Three qubits on a chain with XX coupling, and one mode with bond coupling

With Pauli matrices X, Y, Z and an untruncated oscillator a, in units of a's quantum,
H = Z₁ + Z₂ + Z₃ − 0.5(X₁X₂ + X₂X₃) + a†a + (X₁X₂ − X₂X₃)(a + a†).
Bound the ground energy E from below, by sums of squares and by constraints on the ground state's moments.

Bounds are rounded outwards (lower ones down, upper ones up). Gaps and percentages come from the printed numbers, unless stated otherwise.

H is real and commutes with Z₁Z₂Z₃ and the relabelling (3 → 1, 1 → 3, a → −a). A Ritz state with up to 20 quanta gives E ≤ −4.44050, which is S ≈ 1.32 below the uncoupled level at −3.125. Dropping the square A†A with A = X₁X₂ − X₂X₃ + a leaves −2 + Z₁ + Z₂ + Z₃ − 0.5(X₁X₂ + X₂X₃) + 2X₁X₃, so E ≥ −5.8503, a gap of 1.1 S.

Any other squares A†A may be dropped too, if what remains acts on the qubits alone. Letting A combine a, a† and qubit operators of the same symmetry gives −4.6743, closing 83% of that gap. Further terms in A, the best pair first, with the runners-up in brackets:
Z₂a and Z₂a†: −4.5512, 92% closed (in their place, the pair with X₁Z₂X₃a would reach about −4.5643 and that with Z₁Z₃a −4.5690).
X₁X₃a and X₁X₃a†: −4.4958, 96% closed (in their place, the pair with X₁Z₂X₃a would reach about −4.4958 and that with Y₁Y₃a −4.5395).

Pruned and rounded, such a certificate is H = R + Σ Qᵢⱼvᵢ†vⱼ, with Q positive semidefinite and given by its lower triangle:
v = (X₁X₂ − X₂X₃, i(X₁Y₂ − Y₂X₃), i(Y₁X₂ − X₂Y₃), a, a†, Z₂a, Z₂a†, X₁X₃a, X₁X₃a†),
Q = [1.008; −0.131, 0.018; −0.319, 0.041, 0.102; 0.5, −0.065, −0.158, 0.251; 0.5, −0.065, −0.158, 0.248, 0.249; 0.055, −0.01, −0.017, 0.026, 0.026, 0.028; −0.055, 0.01, 0.017, −0.026, −0.026, −0.026, 0.026; −0.445, 0.055, 0.142, −0.222, −0.222, 0.001, 0, 0.224; 0.445, −0.055, −0.142, 0.222, 0.222, 0, −0.001, −0.222, 0.222].
Expanding reproduces H's terms with oscillators, for example:
X₁X₂a: 0.5 + 0.5 + 0.445 − 0.445 − 0.01 + 0.01 = 1
a†a: 0.251 + 0.249 + 0.028 + 0.026 + 0.224 + 0.222 = 1
iX₁Y₂a: −0.055 − 0.055 + 0.065 − 0.065 + 0.055 + 0.055 = 0
iY₁X₂a: 0.158 − 0.158 = 0
Y₁Y₂a: 0.017 − 0.017 = 0
X₁X₂Z₃a: 0.142 − 0.142 = 0
a²: 0.248 − 0.026 − 0.222 = 0
Z₂a²: −0.026 + 0.026 = 0
Z₂a†a: 2·0.026 − 2·0.026 = 0
X₁X₃a²: 0.222 − 0.222 = 0
What remains is R = −2.753 + 0.362(Z₁ + Z₃) + 0.528Z₂ − 0.5(X₁X₂ + X₂X₃) − 0.082(Z₁Z₂ + Z₂Z₃) + 1.608X₁X₃ + 0.204Y₁Y₃ + 0.526X₁Z₂X₃, whose lowest eigenvalue gives E ≥ −4.567. This short version closes 91% of the first gap.

Allowing every A that is linear in the oscillator is the same as minimizing ⟨H⟩ over moments of degree 2 with all ⟨A†A⟩ ≥ 0, and gives −4.4958. An eigenstate also has ⟨[H, O]⟩ = 0, which that optimum violates. Of the most violated cases, these four gain most, with shares from unrounded bounds:
[H, X₁X₂Z₃a] = −Z₃ + iX₁Y₃ + iX₁Y₃a − X₁X₂Z₃a + 2i(X₁Y₂Z₃a + Y₁X₂Z₃a) + 2i(X₁Y₃a² + X₁Y₃a†a) has the mean −0.49. Imposed alone, it closes 54% of what is left.
[H, Y₁Y₂a] = Z₁Z₂ − iY₁Z₂X₃ − 2i(X₁Y₂a + Y₁X₂a) − Y₁Y₂a − iY₁Z₂X₃a − 2i(Y₁Z₂X₃a² + Y₁Z₂X₃a†a) has the mean −0.49. Imposed alone, it closes 54% of what is left.
[H, X₁X₃a²] = 2(X₁X₂a − X₂X₃a) − 2X₁X₃a² + 2i(X₁Y₃a² + Y₁X₃a²) has the mean −0.81. Imposed alone, it closes 35% of what is left.
[H, Y₁Z₂Y₃a²] = 2(Y₁Y₂Z₃a − Z₁Y₂Y₃a) − 2i(X₁Z₂Y₃a² + Y₁Z₂X₃a²) − 2Y₁Z₂Y₃a² has the mean −0.81. Imposed alone, it closes 35% of what is left.
A ground state has ⟨O†[H, O]⟩ ≥ 0 as well, since O cannot lower its energy. One case limits the fourth moment:
O = a²: ⟨2(X₁X₂a†²a − X₂X₃a†²a) + 2a†²a²⟩ ≤ 0.

In the table O runs over the products whose commutator fits the degree, and ⟨Oᵢ†[H, Oⱼ]⟩ is a positive matrix. A row keeps the bound from a subset of its constraints if that came out higher.
constraints | moments | lower bound | gap/S | time
degree 2: squares | 59 | −4.4958 | 0.042 | 10 ms
and [H, O] | 59 | −4.4470 | 0.0049 | 20 ms
and O†[H, O] | 59 | −4.4470 | 0.0049 | 0.1 s
degree 4: squares alone | 137 | −4.4958 | 0.042 | 90 ms
and O†[H, O] for O = a² | 137 | −4.4557 | 0.012 | 50 ms
and [H, O] | 137 | −4.4423 | 0.0014 | 60 ms
and O†[H, O] | 137 | −4.4423* | 0.0014 | 1 s
*Proved, but the solver was too inaccurate to tell whether these constraints give more.
Squares of degree 4 alone gain nothing, as their quartic terms cannot cancel. The solver's residuals are bounded with the ground state's ‖aᵏψ‖ ≤ 2ᵏ, which follows from taking those powers for O.

With ⟨H⟩ held below the Ritz bound, the sixth row encloses these moments of the equal mixture of ground states:
moment | first row's optimum (uncertified) | proved
⟨Z₁⟩ | −0.373 | [−0.40, −0.37]
⟨Z₂⟩ | −0.285 | [−0.28, −0.25]
⟨X₁X₂⟩ | 0.014 | [0.018, 0.024]
⟨X₁X₂a⟩ | −1.673 | [−1.68, −1.62]
⟨a²⟩ | 3.345 | [3.24, 3.36]
⟨a†a⟩ | 3.239 | [3.13, 3.29]